BC¹⁰⁺ at a bond length of 0.5: a moment bootstrap for the energy, and which identities to add

An electron moves around two fixed nuclei on the z axis: A, of charge 6, at z = −0.25, and B, of charge 5, at z = 0.25. Its distances are a from A and b from B. E is the ground-state energy. In atomic units, without the constant Coulomb energy between A and B,
  H = −∇²/2 + V, with V = −6/a − 5/b.
A large variational calculation gives E ≈ −29.2954 (computed), and the continuum starts at 0. The task is to prove a lower bound without a basis set.

Use the prolate spheroidal coordinates λ = 2(a + b) and μ = 2(a − b), and let p = λ² − μ², so that λ ≥ 1, −1 ≤ μ ≤ 1 and V = 4μ/p − 44λ/p. The lowest state is unique and has no nodes, so it is a function of λ and μ. With Δ = ∇²,
  |∇λ|² = 16(λ² − 1)/p, |∇μ|² = 16(1 − μ²)/p, ∇λ·∇μ = 0, Δλ = 32λ/p, Δμ = −32μ/p.

Let ψ be the lowest state, ⟨X⟩ the mean of X with weight |ψ|², and g = ∇ ln ψ. For any function f, ⟨f(H − E)⟩ = 0, which after integrating by parts reads
  ⟨f|g|²/2 + f(V − E) − Δf/4⟩ = 0.
For any vector field Y, integrating by parts gives
  ⟨Y·g + div Y/2⟩ = 0,
where div(h∇v) = ∇h·∇v + hΔv. Here Y and ∇f must stay bounded near the charges, have no jumps, and grow at most like a power, so that no boundary term is left. The bootstrap keeps a few of these identities, forgets that they come from a wave function, and allows any probability distribution of the configuration and of g that satisfies them. The bound is the lowest energy of any allowed distribution. An identity that this distribution already satisfies can't improve it alone. One that it violates may not either, if other distributions tie with it. To prove a bound, add the identities with multipliers, so that f and Y become sums. Completing the square in g gives
  ⟨f(V − E) − Δf/4 + div Y/2 − |Y|²/(2f)⟩ ≤ 0, provided that f ≥ 0.
So if the function in these brackets is nowhere negative with E₀ in place of E, then (E − E₀)⟨f⟩ ≥ 0, and E ≥ E₀. “Proved” means that this was verified rigorously for all configurations by Bernstein subdivision. Proved bounds are rounded down, and the gaps and their percentages come from the bounds and E as printed. Limits are for ε → 0⁺, and a vanishing probability can still add to a mean that is large there. The distributions are rounded, so they meet even the kept identities only to within about 3% of their terms.

Each round scans a list of 18 simple identities for single additions, taking each f with its matching Y. It also looks for groups, by adding all the identities up to some degree and, if they gain, dropping the least useful in turn. It sets aside additions that gain too little, are numerically doubtful, or would bring more than 6 new identities or 17 in all. Of the rest it keeps the one with the largest estimate of ln(old gap/new gap)/(n + 1), even if another has a better bound. Here n is the number of identities added, and the gap is to the computed E. Any other additions shown are picked afterwards, and only if their bounds are worse and don't nearly tie. The tests on the distributions also come afterwards, and play no part in the choice.

Start with (1) and (2):
  (1) f = 1: ⟨|g|²⟩/2 + 4⟨μ/p⟩ − 44⟨λ/p⟩ − E = 0.
  (2) Y = ∇λ: ⟨∇λ·g⟩ + 16⟨λ/p⟩ = 0.
With f = 1 and Y = 3∇λ, E ≥ −72 is proved, which leaves a gap of 43 to the computed E.
The allowed distribution with the lowest energy is about this one (computed), which no wave function has:
  probability 1 at λ = 1/ε + 1, μ = 0 (far away, in the midplane), with g = −3∇λ
  probability 6ε at λ = 1, μ = ε − 1 (at A), with g = −3∇λ

Round 1. Some of the candidate identities, tested on this distribution with E = −72:
  (3) Y = μ∇λ: ⟨μ∇λ·g⟩ + 16⟨λμ/p⟩ = 0.
    Here the left side is 0 − 48.0 ≈ −48.0.
  (4) Y = μ∇μ: ⟨μ∇μ·g⟩ + 8⟨1/p⟩ − 24⟨μ²/p⟩ = 0.
    Here the left side is 0 + 24.0 − 72.0 ≈ −48.0.
  (5) Y = λ∇μ: ⟨λ∇μ·g⟩ − 16⟨λμ/p⟩ = 0.
    Here the left side is 0 + 48.0 ≈ 48.0.
  (6) Y = ∇μ: ⟨∇μ·g⟩ − 16⟨μ/p⟩ = 0.
    Here the left side is 0 + 48.0 ≈ 48.0.
  (7) Y = μ²∇λ: ⟨μ²∇λ·g⟩ + 16⟨λμ²/p⟩ = 0.
    Here the left side is 0 + 48.0 ≈ 48.0.
Adding identities to those kept so far would give (computed):
  (3): no gain (meaning under about 1% of what is left to gain)
  (4): E ≥ −33
  (5): E ≥ −62
  (6): E ≥ −60
  (7): no gain
Keep (4). With f = 1 and Y = 1.84∇λ − 1.4μ∇μ, E ≥ −32.7 is proved, which leaves a gap of 3.4.
The allowed distribution with the lowest energy is about this one (computed), which no wave function has:
  probability 1 at λ = 1.31, μ = −0.75 (0.14 from A), with g = −1.84∇λ − 1.05∇μ

Round 2. Some of the candidate identities, tested on this distribution with E = −32.7:
  (5) as above.
    Here the left side is −8.3 + 13.6 ≈ 5.3.
  (6) as above.
    Here the left side is −6.4 + 10.4 ≈ 4.0.
Adding identities to those kept so far would give (computed):
  (5): E ≥ −31.4
  (6): E ≥ −31.3
Keep (6). With f = 1 and Y = 1.8∇λ + (0.36 − 1.12μ)∇μ, E ≥ −31.34 is proved, which leaves a gap of 2.0.
The allowed distribution with the lowest energy is about this one (computed), which no wave function has:
  probability 0.92 at λ = 1.32, μ = −0.71 (0.15 from A), with g = −1.8∇λ − 1.16∇μ
  probability 0.08 at λ = 1.32, μ = 1 (on the axis, 0.080 from B), with g = −1.8∇λ + 0.76∇μ

Round 3. Some of the candidate identities, tested on this distribution with E = −31.34:
  (5) as above.
    Here the left side is −9.03 + 8.86 ≈ −0.17.
  (3) as above.
    Here the left side is 8.97 − 8.86 ≈ 0.11.
  (8) f = μ²: ⟨μ²|g|²⟩/2 − 8⟨1/p⟩ + 24⟨μ²/p⟩ − 44⟨λμ²/p⟩ + 4⟨μ³/p⟩ − E⟨μ²⟩ = 0.
    Here the left side is 11.3 − 6.8 + 11.6 − 28.0 − 0.6 + 17.0 ≈ 4.5.
  (7) as above.
    Here the left side is −10.3 + 10.2 ≈ −0.1.
Adding identities to those kept so far would give (computed):
  (5): no gain
  (3): no gain
  (7) and (8): E ≥ −30.34
Keep (7) and (8). Leaving one of them out would give, for example (computed):
  (8) alone: E ≥ −30.96
  (7) alone: no gain
With f = 1 + 0.34μ² and Y = (1.74 + 0.6μ²)∇λ + (0.34 − 1.07μ)∇μ, E ≥ −30.36 is proved, which leaves a gap of 1.1.
The allowed distribution with the lowest energy is about this one (computed), which no wave function has:
  probability 0.83 at λ = 1.33, μ = −0.53 (0.20 from A), with g = −1.74∇λ − 0.828∇μ
  probability 0.099 at λ = 1.33, μ = −1 (on the axis, 0.083 from A), with g = −1.75∇λ − 1.05∇μ
  probability 0.071 at λ = 1.33, μ = 1 (on the axis, 0.083 from B), with g = −1.75∇λ + 0.545∇μ

Round 4. Some of the candidate identities, tested on this distribution with E = −30.36:
  (3) as above.
    Here the left side is 7.11 − 7.07 ≈ 0.04.
  (5) as above.
    Here the left side is −7.07 + 7.07 ≈ 0.00.
  (9) f = μ: ⟨μ|g|²⟩/2 + 8⟨μ/p⟩ − 44⟨λμ/p⟩ + 4⟨μ²/p⟩ − E⟨μ⟩ = 0.
    Here the left side is −7.4 − 2.7 + 19.4 + 1.5 − 14.2 ≈ −3.4.
Adding identities to those kept so far would give (computed):
  (5): no gain
  (3) and (9): E ≥ −29.90
Keep (3) and (9). Leaving one of them out would give, for example (computed):
  (3) alone: no gain
  (9) alone: E ≥ −30.31
With f = 1 − 0.18μ + 0.23μ² and Y = (1.72 − 0.3μ + 0.4μ²)∇λ + (0.39 − 1.151μ)∇μ, E ≥ −29.92 is proved, which leaves a gap of 0.62.
The allowed distribution with the lowest energy is about this one (computed), which no wave function has:
  probability 0.64 at λ = 1.33, μ = −0.49 (0.21 from A), with g = −1.72∇λ − 0.834∇μ
  probability 0.24 at λ = 1.33, μ = 0.73 (0.15 from B), with g = −1.73∇λ + 0.45∇μ
  probability 0.12 at λ = 1.33, μ = −1 (on the axis, 0.083 from A), with g = −1.72∇λ − 1.09∇μ

Round 5. Some of the candidate identities, tested on this distribution with E = −29.92:
  (10) f = λ: ⟨λ|g|²⟩/2 − 8⟨λ/p⟩ − 44⟨λ²/p⟩ + 4⟨λμ/p⟩ − E⟨λ⟩ = 0.
    Here the left side is 21.2 − 8.2 − 59.8 − 1.2 + 39.8 ≈ −8.2.
  (11) f = λ²: ⟨λ²|g|²⟩/2 + 8⟨1/p⟩ − 24⟨λ²/p⟩ − 44⟨λ³/p⟩ + 4⟨λ²μ/p⟩ − E⟨λ²⟩ = 0.
    Here the left side is 28.2 + 6.2 − 32.6 − 79.6 − 1.6 + 52.9 ≈ −26.5.
  (12) f = λμ: ⟨λμ|g|²⟩/2 + 4⟨λμ²/p⟩ − 44⟨λ²μ/p⟩ − E⟨λμ⟩ = 0.
    Here the left side is −6.3 + 1.9 + 17.1 − 10.3 ≈ 2.4.
  (13) Y = λμ∇λ: ⟨λμ∇λ·g⟩ + 24⟨λ²μ/p⟩ − 8⟨μ/p⟩ = 0.
    Here the left side is 6.15 − 9.32 + 1.76 ≈ −1.41.
  (14) Y = λ∇λ: ⟨λ∇λ·g⟩ + 24⟨λ²/p⟩ − 8⟨1/p⟩ = 0.
    Here the left side is −21.7 + 32.6 − 6.2 ≈ 4.7.
  (5) as above.
    Here the left side is −4.78 + 4.67 ≈ −0.11.
Adding identities to those kept so far would give (computed):
  (10) and (11): E ≥ −29.54
  (12) and (13): no gain
  (10) and (14): E ≥ −29.75
  (5): no gain
Keep (10) and (11). Leaving one of them out would give, for example (computed):
  (10) alone: no gain
  (11) alone: no gain
With f = 1 − 0.114λ − 0.153μ + 0.02λ² + 0.217μ² and Y = (1.482 − 0.27μ + 0.4μ²)∇λ + (0.349 − 1.002μ)∇μ, E ≥ −29.55 is proved, which leaves a gap of 0.25.
The allowed distribution with the lowest energy is about this one (computed), which no wave function has:
  probability 0.564 at λ = 1.28, μ = −0.48 (0.20 from A), with g = −1.69∇λ − 0.822∇μ
  probability 0.14 at λ = 1.95, μ = −0.52 (0.36 from A), with g = −1.74∇λ − 0.877∇μ
  probability 0.12 at λ = 2.35, μ = 0.82 (0.38 from B), with g = −1.77∇λ + 0.548∇μ
  probability 0.091 at λ = 1.26, μ = −1 (on the axis, 0.065 from A), with g = −1.71∇λ − 1.07∇μ
  probability 0.07 at λ = 1, μ = 0.74 (between A and B, 0.065 from B), with g = −1.65∇λ + 0.43∇μ
  probability 0.015 at λ = 2, μ = −1 (on the axis, 0.25 from A), with g = −1.76∇λ − 1.11∇μ

Round 6. Some of the candidate identities, tested on this distribution with E = −29.55:
  (14) as above.
    Here the left side is −26.3 + 32.7 − 6.2 ≈ 0.2.
  (15) Y = μ³∇λ: ⟨μ³∇λ·g⟩ + 16⟨λμ³/p⟩ = 0.
    Here the left side is 2.36 − 2.85 ≈ −0.49.
  (16) f = μ³: ⟨μ³|g|²⟩/2 − 24⟨μ/p⟩ + 48⟨μ³/p⟩ − 44⟨λμ³/p⟩ + 4⟨μ⁴/p⟩ − E⟨μ³⟩ = 0.
    Here the left side is −2.14 + 5.71 − 6.40 + 7.83 + 0.97 − 2.76 ≈ 3.21.
  (5) as above.
    Here the left side is −5.33 + 5.27 ≈ −0.06.
  (12) as above.
    Here the left side is −5.4 + 1.9 + 19.0 − 10.3 ≈ 5.2.
  (13) as above.
    Here the left side is 5.3 − 10.4 + 1.9 ≈ −3.2.
Adding identities to those kept so far would give (computed):
  (14): E ≥ −29.537
  (5): no gain
  (12) and (13): E ≥ −29.516
  (15) and (16): E ≥ −29.406
Keep (15) and (16). Leaving one of them out would give, for example (computed):
  (15) alone: no gain
  (16) alone: E ≥ −29.526
With f = 1 − 0.114λ − 0.102μ + 0.02λ² + 0.246μ² + 0.077μ³ and Y = (1.4773 − 0.177μ + 0.45μ² + 0.13μ³)∇λ + (0.374 − 0.966μ)∇μ, E ≥ −29.409 is proved, which leaves a gap of 0.11.
One more round was tried, but did not end in a better proved bound.

With 12 identities, the gap is 0.27% of the first one, and 0.39% of the binding energy.